Temple's bound as a function of the coupling for a perturbed oscillator on the line

(a) A particle on the line has H = −d²/dx² + V with V = x² + gP and P = 2x⁴ + x³ + 2x (ħ²/2m = 1). E₀ is its lowest energy. Enclose E₀ by explicit functions of a small g ≥ 0.
(b) As in (a), with P = x⁴ + x³ + x.

Bounds are rounded outwards (lower ones down, upper ones up). Percentage gaps come from the rounded numbers as printed.

(a) At g = 0, φ = e^(−x²/2) has energy 1 and the next level is 3. As
  P + 4/3 = 2x⁴ + x³ + 2x + 4/3 = 2(x² + x/4 − 1/2)² + (15/8)(x + 2/3)² ≥ 0
the next level stays at or above 3 − 4g/3. Averaging over the normalized φ², x is Gaussian with mean 0 and variance 1/2, so ⟨x⟩ = 0, ⟨x²⟩ = 1/2, ⟨x³⟩ = 0, ⟨x⁴⟩ = 3/4, ⟨x⁵⟩ = 0, ⟨x⁶⟩ = 15/8, ⟨x⁷⟩ = 0, ⟨x⁸⟩ = 105/16, ⟨x⁹⟩ = 0, ⟨x¹⁰⟩ = 945/32, ⟨x¹¹⟩ = 0, ⟨x¹²⟩ = 10395/64, ⟨x¹³⟩ = 0, ⟨x¹⁴⟩ = 135135/128, ⟨x¹⁵⟩ = 0 and ⟨x¹⁶⟩ = 2027025/256. Then
  ⟨P⟩ = ⟨2x⁴ + x³ + 2x⟩ = 3/2
  ⟨P²⟩ = ⟨4x⁸ + 4x⁷ + x⁶ + 8x⁵ + 4x⁴ + 4x²⟩ = 105/4 + 15/8 + 3 + 2 = 265/8
so for g < 12/17, Temple's inequality puts E₀ between η = 1 + 3g/2 and η − (247/8)g²/(2 − 17g/6).

The state ψ = (1 + gh)φ with h = −x⁴/4 − x³/6 − 3x²/4 − 3x/2 + 9/16 has ⟨h⟩ = 0 and cancels the first order, leaving (H − η)ψ = g²Rφ with R = (P − 3/2)h = −x⁸/2 − 7x⁷/12 − 5x⁶/3 − 17x⁵/4 − x⁴/3 − 11x³/16 − 15x²/8 + 27x/8 − 27/32. Here
  ⟨h²⟩ = ⟨x⁸/16 + x⁷/12 + 29x⁶/72 + x⁵ + 25x⁴/32 + 33x³/16 + 45x²/32 − 27x/16 + 81/256⟩ = 105/256 + 145/192 + 75/128 + 45/64 + 81/256 = 133/48
  ⟨R⟩ = ⟨−x⁸/2 − 7x⁷/12 − 5x⁶/3 − 17x⁵/4 − x⁴/3 − 11x³/16 − 15x²/8 + 27x/8 − 27/32⟩ = −105/32 − 25/8 − 1/4 − 15/16 − 27/32 = −135/16
  ⟨hR⟩ = ⟨x¹²/8 + 11x¹¹/48 + 8x¹⁰/9 + 91x⁹/36 + 253x⁸/96 + 1609x⁷/288 + 301x⁶/48 − 61x⁵/32 + 243x⁴/128 + 9x³/256 − 351x²/64 + 405x/128 − 243/512⟩ = 10395/512 + 105/4 + 8855/512 + 1505/128 + 729/512 − 351/128 − 243/512 = 1181/16
  ⟨R²⟩ = ⟨x¹⁶/4 + 7x¹⁵/12 + 289x¹⁴/144 + 223x¹³/36 + 581x¹²/72 + 2195x¹¹/144 + 6293x¹⁰/288 + 63x⁹/16 + 82x⁸/9 + 1177x⁷/192 − 6183x⁶/256 + 15x⁵/2 − 9x⁴/16 − 2943x³/256 + 1863x²/128 − 729x/128 + 729/1024⟩ = 2027025/1024 + 4339335/2048 + 671055/512 + 660765/1024 + 1435/24 − 92745/2048 − 27/64 + 1863/256 + 729/1024 = 1166657/192
So the squared norm is N = 1 + 133g²/48, and the form of H − η is q = 1181g³/16 − 135g²/16. With Δ = 2 − 17g/6, Temple's inequality reads (Δq − g⁴⟨R²⟩)/(ΔN − q) ≤ E₀ − η ≤ q/N while ΔN > q, that is
  (−135g²/8 + 5489g³/32 − 1206811g⁴/192)/(2 − 17g/6 + 671g²/48 − 23519g³/288) ≤ E₀ − η ≤ (1181g³/16 − 135g²/16)/(1 + 133g²/48)
Both sides start with the second-order term −135g²/16.

At three couplings, the last bounds on E₀ and their gap as a share of the second-order term are
g | lower | upper | numerical (uncertified) | size of that term | gap
1/97 | 1.014613 | 1.014649 | 1.014639 | 0.000897 | 4.0%
1/39 | 1.03281 | 1.03417 | 1.03386 | 0.00555 | 25%
1/19 | 1.0416 | 1.0665 | 1.0623 | 0.0234 | 106%

(b) At g = 0, φ = e^(−x²/2) has energy 1 and the next level is 3. As
  P + 1 = x⁴ + x³ + x + 1 = (x + 1)²[(x − 1/2)² + 3/4] ≥ 0
the next level stays at or above 3 − g. Averaging over the normalized φ², x is Gaussian with mean 0 and variance 1/2, so ⟨x⟩ = 0, ⟨x²⟩ = 1/2, ⟨x³⟩ = 0, ⟨x⁴⟩ = 3/4, ⟨x⁵⟩ = 0, ⟨x⁶⟩ = 15/8, ⟨x⁷⟩ = 0, ⟨x⁸⟩ = 105/16, ⟨x⁹⟩ = 0, ⟨x¹⁰⟩ = 945/32, ⟨x¹¹⟩ = 0, ⟨x¹²⟩ = 10395/64, ⟨x¹³⟩ = 0, ⟨x¹⁴⟩ = 135135/128, ⟨x¹⁵⟩ = 0 and ⟨x¹⁶⟩ = 2027025/256. Then
  ⟨P⟩ = ⟨x⁴ + x³ + x⟩ = 3/4
  ⟨P²⟩ = ⟨x⁸ + 2x⁷ + x⁶ + 2x⁵ + 2x⁴ + x²⟩ = 105/16 + 15/8 + 3/2 + 1/2 = 167/16
so for g < 8/7, Temple's inequality puts E₀ between η = 1 + 3g/4 and η − (79/8)g²/(2 − 7g/4).

The state ψ = (1 + gh)φ with h = −x⁴/8 − x³/6 − 3x²/8 − x + 9/32 has ⟨h⟩ = 0 and cancels the first order, leaving (H − η)ψ = g²Rφ with R = (P − 3/4)h = −x⁸/8 − 7x⁷/24 − 13x⁶/24 − 3x⁵/2 − 19x⁴/24 + x³/32 − 23x²/32 + 33x/32 − 27/128. Here
  ⟨h²⟩ = ⟨x⁸/64 + x⁷/24 + 35x⁶/288 + 3x⁵/8 + 155x⁴/384 + 21x³/32 + 101x²/128 − 9x/16 + 81/1024⟩ = 105/1024 + 175/768 + 155/512 + 101/256 + 81/1024 = 425/384
  ⟨R⟩ = ⟨−x⁸/8 − 7x⁷/24 − 13x⁶/24 − 3x⁵/2 − 19x⁴/24 + x³/32 − 23x²/32 + 33x/32 − 27/128⟩ = −105/128 − 65/64 − 19/32 − 23/64 − 27/128 = −3
  ⟨hR⟩ = ⟨x¹²/64 + 11x¹¹/192 + 47x¹⁰/288 + 295x⁹/576 + 207x⁸/256 + 1325x⁷/1152 + 83x⁶/48 + 67x⁵/192 − 133x⁴/1024 + 385x³/1024 − 591x²/512 + 513x/1024 − 243/4096⟩ = 10395/4096 + 4935/1024 + 21735/4096 + 415/128 − 399/4096 − 591/1024 − 243/4096 = 971/64
  ⟨R²⟩ = ⟨x¹⁶/64 + 7x¹⁵/96 + 127x¹⁴/576 + 199x¹³/288 + 787x¹²/576 + 2395x¹¹/1152 + 1883x¹⁰/576 + 961x⁹/384 + 3515x⁸/4608 + 1709x⁷/1536 − 5303x⁶/3072 − 535x⁵/512 + 937x⁴/1024 − 3063x³/2048 + 2799x²/2048 − 891x/2048 + 729/16384⟩ = 2027025/16384 + 1906905/8192 + 908985/4096 + 197715/2048 + 123025/24576 − 26515/8192 + 2811/4096 + 2799/4096 + 729/16384 = 2083247/3072
So the squared norm is N = 1 + 425g²/384, and the form of H − η is q = 971g³/64 − 3g². With Δ = 2 − 7g/4, Temple's inequality reads (Δq − g⁴⟨R²⟩)/(ΔN − q) ≤ E₀ − η ≤ q/N while ΔN > q, that is
  (−6g² + 1139g³/32 − 2164811g⁴/3072)/(2 − 7g/4 + 1001g²/192 − 26279g³/1536) ≤ E₀ − η ≤ (971g³/64 − 3g²)/(1 + 425g²/384)
Both sides start with the second-order term −3g².

At three couplings, the last bounds on E₀ and their gap as a share of the second-order term are
g | lower | upper | numerical (uncertified) | size of that term | gap
1/54 | 1.012916 | 1.012957 | 1.012945 | 0.00103 | 4.0%
1/22 | 1.02783 | 1.02933 | 1.02898 | 0.00620 | 24%
1/11 | 1.0302 | 1.0550 | 1.0505 | 0.0248 | 100%